Using the spin of an open shell in a 2-RDM bound: 5 electrons in 6 orbitals of V(CN)F₂⁺ with its C–N bond stretched to 1.95 Å

V(CN)F₂⁺, trigonal planar at the metal, with its C–N bond stretched from 1.17 to 1.95 Å. It lies in the yz plane. We keep 5 electrons in 6 atom-centred combinations of ROHF/def2-SVP orbitals of the doublet, and freeze the other 48. They are 1 = sp(C→N), 2 = p(N→C), 3 = py(C), 4 = py(N), 5 = px(N), 6 = px(C).

H = Σ h_pq E_pq + ½ Σ (pq|rs)(E_pq E_rs − δ_qr E_ps), where E_pq = a_p†a_q + b_p†b_q, and a and b annihilate up and down electrons. Our bounds are for this finite model, defined by these rounded integrals, with h_pq = h_qp, (pq|rs) = (qp|rs) = (rs|pq) and all others zero. All energies are in millihartree.
h11 = −2353, h22 = −2647, h33 = −2075, h44 = −2481, h55 = −2537, h66 = −2059, h12 = −140, h56 = −27
(11|11) = 682, (11|22) = 357, (11|33) = 549, (11|44) = 307, (11|55) = 307, (11|66) = 559, (22|22) = 774, (22|33) = 280, (22|44) = 647, (22|55) = 674, (22|66) = 277, (33|33) = 577, (33|44) = 256, (33|55) = 251, (33|66) = 527, (44|44) = 680, (44|55) = 637, (44|66) = 249, (55|55) = 740, (55|66) = 250, (66|66) = 598
(12|12) = 8, (13|13) = 46, (14|14) = 1, (15|15) = 1, (16|16) = 47, (23|23) = 1, (24|24) = 41, (25|25) = 43, (26|26) = 1, (34|34) = 3, (36|36) = 29, (45|45) = 36, (56|56) = 1
(11|12) = −1, (11|34) = −12, (11|56) = −2, (22|12) = −17, (22|34) = −15, (22|56) = −4, (33|12) = −6, (33|34) = −15, (33|56) = −5, (44|12) = −18, (44|34) = −17, (44|56) = −5, (55|12) = −20, (55|34) = −16, (55|56) = −7, (66|12) = −7, (66|34) = −14, (66|56) = −6
(12|34) = 3, (12|56) = 2, (13|14) = 2, (13|23) = −2, (13|24) = 7, (14|23) = 1, (14|24) = −1, (15|16) = 3, (15|25) = −1, (15|26) = 1, (16|25) = 6, (16|26) = −2, (25|26) = 1, (34|56) = 1, (35|45) = −1, (36|45) = 1, (36|46) = −1

How cheaply can we narrow the window on the energy E of the lowest doublet, and how much comes from its spin alone? The variational 2-RDM (two-electron reduced density matrix) lower bound, or bootstrap, is a semidefinite program. Its unknowns are the one- and two-body moments (expectation values), and it minimizes ⟨H⟩ under conditions that the true state meets. The moments that it finds, the minimizer, need not be those of any state. They can be taken real, and averaged over spin rotations and the changes of orbitals' signs that leave H unchanged. For an open shell, averaging over rotations makes the program smaller but the bound weaker. We start with the sum rules ⟨N⟩ = 5, ⟨E_pq N⟩ = 5⟨E_pq⟩ and ⟨S²⟩ = ¾, and with ⟨O†O⟩ ≥ 0 for every O that removes two electrons (the P condition), adds two (Q) or moves one (G). Our plan from the start is to take the state with Sz = S in place of the average over rotations. In the first step we compare that with some cheap conditions, and then we set a target for the gap. At each later step we try further conditions, going on to larger ones, up to a limit, if none gains much. We shortlist them by their results, and from that list keep the cheapest that meets the target, or else the cheapest that gains at least half as much as the best.

For orbital 1, say, α1 = a1†a1, β1 = b1†b1, n1 = E11, q1 = n1 − 1, S1 is its spin, and s1 projects on single occupation. A configuration lists the number of electrons in each orbital. The upper bound comes from a trial state, here the lowest doublet eigenvector, at −8229.51. Its main configurations, with their weights rounded down, are 111110 59.0%, 201110 17.4%, 021110 7.0%, 112010 3.8%, 200210 2.5%, 111101 2.3%. Numbers are computed in floating point unless they are called proved. Proved bounds are rounded outwards. Unproved energies and gains can be off by 1 in their last digit, as we round them so that they add up. Working uses the printed numbers, an expectation value given without working uses the unrounded moments, and a 0 may be a small number rounded.

Step 1. P, Q and G give −8252.41, which leaves a gap of 22.90. We show a few of the moments, rounded, in units of 10⁻³. We mostly pick ones that differ a lot from the trial state's, or that a test below depends on.
moment | meaning | trial state | minimizer
n6 | electrons in px(C) | 57 | 315
q3 | excess electrons in py(C) | 0 | −206
q4 | excess electrons in py(N) | −2 | −65
S1·S2 | spin correlation of sp(C→N) and p(N→C) | −476 | −503
S2·S6 | spin correlation of p(N→C) and px(C) | 0 | −42
S5·S6 | spin correlation of px(N) and px(C) | 0 | −135
E65 | an electron from px(N) to px(C) | 192 | 322
Against the trial state, the minimizer changes the terms of H that move no electrons by −14.2. Among the others, it saves most on moving an electron from px(N) to px(C) (−12.2).

In this step we search separately for inequalities that involve the total spin, and reserve up to two numbered tests for them, even if other kinds of test promise more. To find the other numbered tests, we scan thousands of simple inequalities and equations at the minimizer, and pick a few that it breaks, favouring short ones with a large estimated gain.

(1) Let T = S1 + S2, the spin of sp(C→N) and p(N→C), and R = S − T. They must couple to spin ½, so T·S = ½(S² + T² − R²) is 0 if T² = 0, and otherwise has these ranges: T² = ¾, −¼ to ¾; T² = 2, −½ to 1. So T² + 3 T·S ≥ 0.
⟨T²⟩ = ⟨¾ s1 + ¾ s2 + 2 S1·S2⟩ = ¾(677) + ¾(683) + 2(−503) = 14
⟨T·R⟩ = ⟨S1·S3 + S1·S4 + S1·S5 + S1·S6 + S2·S3 + S2·S4 + S2·S5 + S2·S6⟩ = 79 + (−105) + (−111) + 37 + (−103) + 89 + 106 + (−42) = −50
With T·S = T² + T·R, ⟨T² + 3 T·S⟩ = ⟨4 T² + 3 T·R⟩ = 4(14) + 3(−50) = −94, which is impossible. The trial state gives 111.

(2) X = −q3 − q4, or 2 less the electrons in py(C) and py(N), takes integer values, so X² ≥ X.
⟨X⟩ = ⟨−q3 − q4⟩ = −(−206) − (−65) = 271
⟨X²⟩ = ⟨2 − s3 − s4 + 2 q3q4⟩ = 2000 − 714 − 853 + 2(−150) = 133
⟨½X(X − 1)⟩ = ½(133) − ½(271) = −69, which is impossible. The trial state gives 1.5.

(3) W = 5 S1·S2 − 3 S2·S5 vanishes unless p(N→C) has an unpaired electron. If only orbital 1 has one too, W ≥ −15/4, and if only 5 has, W ≥ −¾. If both have, W is ½ in the quartet and −4 or 3 in the doublets. So W ≥ −4 s2.
⟨4 s2 + 5 S1·S2 − 3 S2·S5⟩ = 4(683) + 5(−503) − 3(106) = −101, which is impossible. The trial state gives 82. Mixing in 101/183 ≈ 55% of the trial state would repair it, so alone it can close at most that much of the gap.

Erdahl's T1 condition is ⟨O†O + OO†⟩ ≥ 0 for any sum O of products of three annihilators. The three-body terms cancel. T2 is like T1, but for products of a creator followed by two annihilators. Three sets in braces give the orbitals for each of O's three factors. Doublet or quartet limits O to that spin. We can ask that a few orbitals have a positive reduced density matrix, with only the electron numbers and spins that the other orbitals can complete. Its higher moments are new unknowns, shared with any other condition on those orbitals. Three-positivity is ⟨O†O⟩ ≥ 0 for every O with terms of degree one and three, with the three-body moments as new unknowns.
A condition's cost is its number of Lagrange multipliers: one for an equation or inequality, and r(r + 1)/2 for each spin block with r rows, which makes 2034 for P, Q and G. Its least eigenvalue is that of its matrix at the current minimizer, in the moments' units, with a row for each distinct product of operators. Its gain is the rise in the bound when we add it and solve again. A density matrix has a row for each allowed state. Higher moments are chosen to make the least eigenvalue as large as possible, even where kept conditions share them.
Instead of averaging over rotations, we can take the member |ψ⟩ of the multiplet with Sz = S. Its up and down moments are then separate unknowns, the sum rules say that N↑ − 3, N↓ − 2 and S₊ = Σ a_p†b_p annihilate it, and each block has one change in Sz instead of one spin.
To search for good orbitals for a type of condition, we estimate the gains of many choices, solve with up to three of the most promising, and list the best. Other candidates may just take the orbitals of a numbered test. In all we solve with 13 conditions, and list 9.
condition | cost | least eigenvalue | gain
(2) alone | 1 | – | 1.32
(3) alone | 1 | – | 0.79
(1) for every choice of orbitals | 15 | – | 0.27
density matrix of {1,2,5} | 104 | −2.0 | 2.17
quartet T1 | 210 | −9.3 | 0.36
quartet T2 on {1,2,3,5}†{1,2}{2,3,4,5} | 406 | −26 | 1.99
T1 on {1,3}{1,2,4,5}{2,3,4,5} | 573 | −43 | 3.85
three-positivity on {1,2,3} | 1094 | −13 | 2.38
P, Q and G for Sz = S | 5772 | – | 7.64
Taking Sz = S gains most in this table, but we put a low cap on the others' cost. Adding all of T1 instead would gain 8.98 at a cost of 2695. As planned, we take Sz = S from now on, and the gap falls to 15.26. We set a target of 1.

Step 2. The unit is now 10⁻⁴.
moment | meaning | trial state | minimizer
n6 | electrons in px(C) | 575 | 1905
q5n6 | excess electrons in px(N) times electrons in px(C) | −549 | −924
α3 − β3 | spin density of py(C) | −2561 | −2181
α5 − β5 | spin density of px(N) | 7902 | 7319
E65 | an electron from px(N) to px(C) | 1922 | 2472

The negative eigenvalues of the whole T1 matrix, over spin orbitals, add up to −4060 in those units, with most weight on products of the orbitals 125 (7%), 126 (6%), 344 (6%) and 124 (5%). Those of T2 add up to −20090, led by 3†12 (3%), 2†12 (3%), 1†12 (3%) and 4†12 (2%).

(4) In a doublet, the spins of sp(C→N) and p(N→C) are correlated equally along every axis, since 3 S1z S2z − S1·S2 has spin 2, which can't couple ½ to ½.
⟨3 S1z S2z − S1·S2⟩ = ⟨½ α1α2 − ½ β1α2 − ½ α1β2 + a1†b2†b1a2 + ½ β1β2⟩ = ½(13) − ½(3924) − ½(2792) + 3306 + ½(0) = −45.5, which is impossible.

(5) X = α5 + β5 + α6 − 1 takes integer values, so X(X − 1) ≥ 0.
⟨½X(X − 1)⟩ = ⟨1 − α5 − β5 − α6 + α5β5 + α5α6 + β5α6⟩ = 10000 − 8345 − 1025 − 1349 + 69 + 143 + 350 = −157, which is impossible. The trial state gives 9.5.

Braces limit O to some orbitals. Spin-resolved P, Q and G count only the part of O|ψ⟩ whose spin equals its Sz = M ≥ 0. With O′ = [S₊, O] and O″ = [S₊, O′], its squared norm is ⟨O†O⟩ − ⟨O′†O′⟩/(2M + 2) + ⟨O″†O″⟩/(2(2M + 2)(2M + 3)). The quadrupole sum rules say that all two-body operators of spin 2 have zero expectation in a doublet. The Brillouin conditions are ⟨[H, E_pq]⟩ = 0, which holds in any eigenstate.
We solve with 14 conditions, and list 11.
condition | cost | least eigenvalue | gain
(5) alone | 1 | – | 0.34
Brillouin conditions | 15 | – | 0.00
quadrupole sum rules | 120 | – | 1.44
density matrix of {1,2,3} | 218 | – | 2.00
T2 on {3,4,5,6}†{1}{1,2} | 292 | −154 | 1.85
T1 on {1,2,5,6} | 620 | −197 | 2.24
spin-resolved Q | 786 | −1.0 | 0.01
spin-resolved P | 786 | −286 | 0.62
density matrices of {1,2,3}, {1,2,4}, {1,2,5} and {1,2,6} | 872 | – | 3.08
T1 on {1,2}{2,4}{1,3,4,6} | 926 | −157 | 1.52
spin-resolved G | 3294 | −273 | 1.85
Nothing comes from the Brillouin conditions, since P, Q and G are the same in any orbitals, so that no rotation of the minimizer can lower its energy. We keep the density matrix of {1,2,3}, and the gap falls to 13.26.

Step 3. The unit is now 10⁻³.
moment | meaning | trial state | minimizer
n6 | electrons in px(C) | 57 | 222
α3 − β3 | spin density of py(C) | −256 | −184
α5 − β5 | spin density of px(N) | 790 | 721
S5·S6 | spin correlation of px(N) and px(C) | 0 | −74
E65 | an electron from px(N) to px(C) | 192 | 259

The negative eigenvalues of T1 add up to −362, led by 125 (7%), 124 (6%), 556 (5%) and 144 (5%). Those of T2 add up to −1752, led by 2†12 (2%), 1†12 (2%), 5†12 (2%) and 4†56 (2%).

(6) In a doublet, the spins of p(N→C) and py(N) are correlated equally along every axis, since S2·S4 − 3 S2z S4z has spin 2, which can't couple ½ to ½.
⟨S2·S4 − 3 S2z S4z⟩ = ⟨−½ α2α4 + ½ β2α4 + ½ α2β4 − a2†b4†b2a4 − ½ β2β4⟩ = −½(350) + ½(226) + ½(107) − (−49) − ½(129) = −24, which is impossible.

We solve with 22 conditions, and list 12. From a long list like this one we also drop some at random, but never the best of all.
condition | cost | least eigenvalue | gain
quadrupole sum rules | 120 | – | 1.30
density matrix of {4,5,6} | 218 | – | 0.47
T2 on {3,4,5,6}†{1,2}{1,2} | 440 | −16 | 0.77
density matrices of {1,2,5}, {1,2,6} and {4,5,6} | 654 | – | 1.29
spin-resolved P | 786 | −12 | 0.49
spin-resolved Q | 786 | −2.1 | 0.01
density matrices of {1,2,3}, {1,2,4}, {1,2,5} and {1,2,6} | 872 | – | 1.08
density matrices of {1,2,5}, {1,2,6}, {3,4,5} and {4,5,6} | 872 | – | 1.50
T1 on {1,2,4,5,6} | 2660 | −20 | 1.87
spin-resolved G | 3294 | −20 | 1.73
T2 on {1,2,3,4}†{3,4,5,6}{3,4,5,6} | 8432 | −22 | 1.48
all of T1 | 8610 | −21 | 4.16
We keep all of T1, and the gap falls to 9.10.

Step 4. The unit is now 10⁻⁴.
moment | meaning | trial state | minimizer
n6 | electrons in px(C) | 575 | 1371
α3 − β3 | spin density of py(C) | −2561 | −2186
α5 − β5 | spin density of px(N) | 7902 | 7507
S5·S6 | spin correlation of px(N) and px(C) | 0 | −272
E65 | an electron from px(N) to px(C) | 1922 | 2251
Against the trial state, the minimizer changes the terms of H that move no electrons by −9.8. Among the others, it saves most on moving an electron from px(N) to px(C) (−3.1).

The whole T1 matrix has hardly any negative part. The negative eigenvalues of T2 add up to −3104, led by 1†12 (4%), 2†12 (4%), 4†36 (3%) and 3†34 (3%).

(7) In a doublet, the spins of sp(C→N) and py(C) are correlated equally along every axis, since S1·S3 − 3 S1z S3z has spin 2, which can't couple ½ to ½.
⟨S1·S3 − 3 S1z S3z⟩ = ⟨−½ α1α3 + ½ β1α3 + ½ α1β3 − a1†b3†b1a3 − ½ β1β3⟩ = −½(1942) + ½(1774) + ½(2480) − (−527) − ½(3793) = −213.5, which is impossible.

We solve with 13 conditions, and list 11.
condition | cost | least eigenvalue | gain
Brillouin conditions | 15 | – | 0.00
quadrupole sum rules | 120 | – | 0.42
density matrix of {1,2,5} | 218 | – | 0.04
spin-resolved Q | 786 | 4.3 | 0.00
spin-resolved P | 786 | −126 | 0.12
density matrices of {1,2,4}, {1,2,5}, {1,2,6} and {1,3,4} | 872 | – | 0.25
T1 on {1,2,4,5,6} | 2660 | 0.33 | 0.00
spin-resolved G | 3294 | −138 | 0.70
T2 on {3,4,5,6}†{1,2}{3,5,6} | 5856 | −35 | 0.09
T2 on {1,2,3,5,6}†{1,3,4}{2,3,4,6} | 23240 | −56 | 0.39
T2 on {1,2,3,4,5,6}†{1,2,3}{1,2,3,4,5,6} | 60246 | −122 | 4.95
The last addition has cut the gain of T1 on {1,2,4,5,6} from 1.87 to 0.00. We keep T2 on {1,2,3,4,5,6}†{1,2,3}{1,2,3,4,5,6}, and the gap falls to 4.15.

We stop here, as the conditions have grown too costly.

T2′ extends T2 by letting each of its two squares add its own single annihilators, on any of the same orbitals, to O.
The bound falls short of the target. All three spin-resolved conditions and the quadrupole sum rules, in place of our additions, would leave 12.28. Leaving out each addition in turn would lose 0.00, 1.51 and 4.95. For comparison, P, Q and G for Sz = S would leave 9.46 with all of T1 at a cost of 8610, or 2.86 with all of T2′ at a cost of 109632.

For the conditions that we kept, the Lagrange multipliers write H as a constant plus terms with nonnegative expectation values (a sum-of-squares certificate, too long to print). Rounding them and the trial state, checking in exact arithmetic and rounding the result outwards proves −8233.66 ≤ E ≤ −8229.50.
Evaluating the certificate in the trial state shows where the remaining gap is, rounded so as to add up: 0.58 in P, 1.36 in G, 0.03 in the density matrix of {1,2,3}, 0.46 in all of T1 and 1.72 in T2 on {1,2,3,4,5,6}†{1,2,3}{1,2,3,4,5,6}. The other condition has under 0.01.